Ground-state bootstrap of a ring of quartic oscillators

On the whole of ℝ⁴, with ħ = 1, H = ½(p_x² + p_y² + p_z² + p_w²) + V and
  V = 0.5(x² + y² + z² + w²) + 0.25(x⁴ + y⁴ + z⁴ + w⁴) + 0.25[(x² − w²)² + (x² − y²)² + (y² − z²)² + (z² − w²)²].
Bound the ground energy E₀ on both sides.

Bounds, including derived ones, are rounded outwards (lower ones down, upper ones up). Widths, growth factors and percentages come from the printed numbers, and keep two significant digits.

Expanded, V = 0.75x⁴ − 0.5x²y² − 0.5x²w² + 0.75y⁴ − 0.5y²z² + 0.75z⁴ − 0.5z²w² + 0.75w⁴ + 0.5x² + 0.5y² + 0.5z² + 0.5w². The ground state is invariant under w → −w, z → −z, y → −y, x → −x, (y, w) → (w, y), (x, z) → (z, x) and (x, y, z, w) → (y, x, w, z). The partial derivatives of V are
  V_x = 3x³ − xy² − xw² + x
  V_y = −x²y + 3y³ − yz² + y
  V_z = −y²z + 3z³ − zw² + z
  V_w = −x²w − z²w + 3w³ + w
Stationarity, ⟨[H, O]⟩ = 0, gives
  O = xp_x: ⟨p_x²⟩ = 3⟨x⁴⟩ − ⟨x²y²⟩ − ⟨x²w²⟩ + ⟨x²⟩
So E₀ = ⟨ε⟩, with ε = 2.25x⁴ − 1.5x²y² − 1.5x²w² + 2.25y⁴ − 1.5y²z² + 2.25z⁴ − 1.5z²w² + 2.25w⁴ + x² + y² + z² + w².

Every state has ⟨O†O⟩ ≥ 0, and the ground state also has ⟨O†[H, O]⟩ ≥ 0, as O cannot lower its energy. For O = ∂_x + W, with a polynomial W, these are ⟨P⟩ ≥ 0 and ⟨N⟩ ≥ 0, where
  P = xV_x + W² − W_x, N = ½V_xx − 2WV_x + 0.5|∇W|², and likewise in the other variables.

From below:
  O = ∂_x + 1.2x: P₁ = 3x⁴ − x²y² − x²w² + 2.44x² − 1.2
  O = ∂_y + 1.2y: P₂ = −x²y² + 3y⁴ − y²z² + 2.44y² − 1.2
  O = ∂_z + 1.2z: P₃ = −y²z² + 3z⁴ − z²w² + 2.44z² − 1.2
  O = ∂_w + 1.2w: P₄ = −x²w² − z²w² + 3w⁴ + 2.44w² − 1.2
  ε − 0.5P₁ − 0.5P₂ − 0.5P₃ − 0.5P₄ = 0.75x⁴ − 0.5x²y² − 0.5x²w² + 0.75y⁴ − 0.5y²z² + 0.75z⁴ − 0.5z²w² + 0.75w⁴ − 0.22x² − 0.22y² − 0.22z² − 0.22w² + 2.4
This equals 2.18 + vᵀGv, where the positive pivots of G's Gaussian elimination show that it is a sum of squares:
  v = (w², z², y², x², 1), G = [0.75, −0.25, 0, −0.25, −0.11; −0.25, 0.75, −0.25, 0, −0.11; 0, −0.25, 0.75, −0.25, −0.11; −0.25, 0, −0.25, 0.75, −0.11; −0.11, −0.11, −0.11, −0.11, 0.22], pivots ≈ 0.75, 0.67, 0.66, 0.54, 0.026
Hence E₀ ≥ 2.18.

From above:
  O = ∂_x + 2.4x: N₅ = −14.4x⁴ + 4.8x²y² + 4.8x²w² − 0.3x² − 0.5y² − 0.5w² + 3.38
  O = ∂_y + 2.4y: N₆ = 4.8x²y² − 14.4y⁴ + 4.8y²z² − 0.5x² − 0.3y² − 0.5z² + 3.38
  O = ∂_z + 2.4z: N₇ = 4.8y²z² − 14.4z⁴ + 4.8z²w² − 0.5y² − 0.3z² − 0.5w² + 3.38
  O = ∂_w + 2.4w: N₈ = 4.8x²w² + 4.8z²w² − 14.4w⁴ − 0.5x² − 0.5z² − 0.3w² + 3.38
  −ε − 0.3N₅ − 0.3N₆ − 0.3N₇ − 0.3N₈ = 2.07x⁴ − 1.38x²y² − 1.38x²w² + 2.07y⁴ − 1.38y²z² + 2.07z⁴ − 1.38z²w² + 2.07w⁴ − 0.61x² − 0.61y² − 0.61z² − 0.61w² − 4.056
This equals −4.65 + vᵀGv:
  v = (w², z², y², x², 1), G = [2.07, −0.69, 0, −0.69, −0.305; −0.69, 2.07, −0.69, 0, −0.305; 0, −0.69, 2.07, −0.69, −0.305; −0.69, 0, −0.69, 2.07, −0.305; −0.305, −0.305, −0.305, −0.305, 0.594], pivots ≈ 2.1, 1.8, 1.8, 1.5, 0.055
Hence E₀ ≤ 4.65.

Give weight 1 to x, y, z and w and weight 2 to each momentum. Both conditions, for all O up to a total weight, and stationarity, for products of two such O, form a semidefinite program in the moments. Its least and greatest ⟨H⟩ bound E₀, and its duals are checked exactly. The width between the bounds is relative to the zero-point energy, E₀ − min V ≈ 2.85.

constraints | free moments | lower | upper | width | seconds
⟨V⟩ with position moments only | 4 | 0 | none | — | 0.04
weight 2, without ⟨O†[H, O]⟩ ≥ 0 | 4 | 2.20 | none | — | 0.1
weight 2 (19 operators) | 4 | 2.20 | 4.39 | 0.77 | 0.1
weight 3 (55 operators) | 10 | 2.8440 | 2.919 | 0.026 | 0.5
weight 4 (140 operators) | 22 | 2.850223 | 2.8515 | 4.5×10⁻⁴ | 2
weight 5 (316 operators) | 43 | 2.8502925 | 2.8502978 | 1.9×10⁻⁶ | 4
weight 6 (660 operators) | 80 | 2.85029376 | 2.85029380 | 1.4×10⁻⁸ | 11

Trial states give E₀ ≤ 2.8536 (Hartree product) and E₀ ≤ 2.85029381 (15 oscillator states a variable). The bootstrap's upper bound passes the first at weight 4.

With constraints left out at weight 4, each bound's distance from the opposite end of the best interval, [2.85029376, 2.85029380], grows by the factor in brackets:

restriction | lower | upper
momenta appear in no product | 2.835 (×220) | 4.39 (×1300)
no product of two momenta | 2.84994 (×5.0) | 2.8519 (×1.3)
no O above weight 2 mixes variables | 2.812 (×540) | 2.940 (×74)
⟨O†O⟩ only without momenta | 2.30 (×7800) | 3.02 (×140)
⟨O†O⟩ only to weight 3 | 2.8444 (×83) | 2.872 (×18)

The same constraints bound other means. The further columns are uncertified.

mean of | certified at weight 4 | a loose optimum at weight 2, without ⟨O†[H, O]⟩ ≥ 0 | Hartree product state
x² | [0.29930, 0.30007] | 0.42 | 0.30
x²y² | [0.09292, 0.09358] | 0.18 | 0.089
y²w² | [0.08971, 0.09054] | 0.18 | 0.089
x⁴ | [0.24556, 0.24588] | 0.18 | 0.24
p_x² | [0.85005, 0.85068] | 0.60 | 0.85

O = x − 0.07x³ + 0.03xy² + 0.03xw² has zero mean, ⟨O[H, O]⟩ ≤ 0.46 and ⟨O²⟩ ≥ 0.2771, so E₁ − E₀ ≤ 1.661 (diagonalization gives 1.655). The variance of x is at least 0.299, so the dipole sum rule makes its polarizability at least 4 × 0.299² ≥ 0.357. A Gaussian with variances 0.29, 0.29, 0.29 and 0.29 gives E₀ ≤ 2.8929, above the best upper bound by 1.5% of the zero-point energy.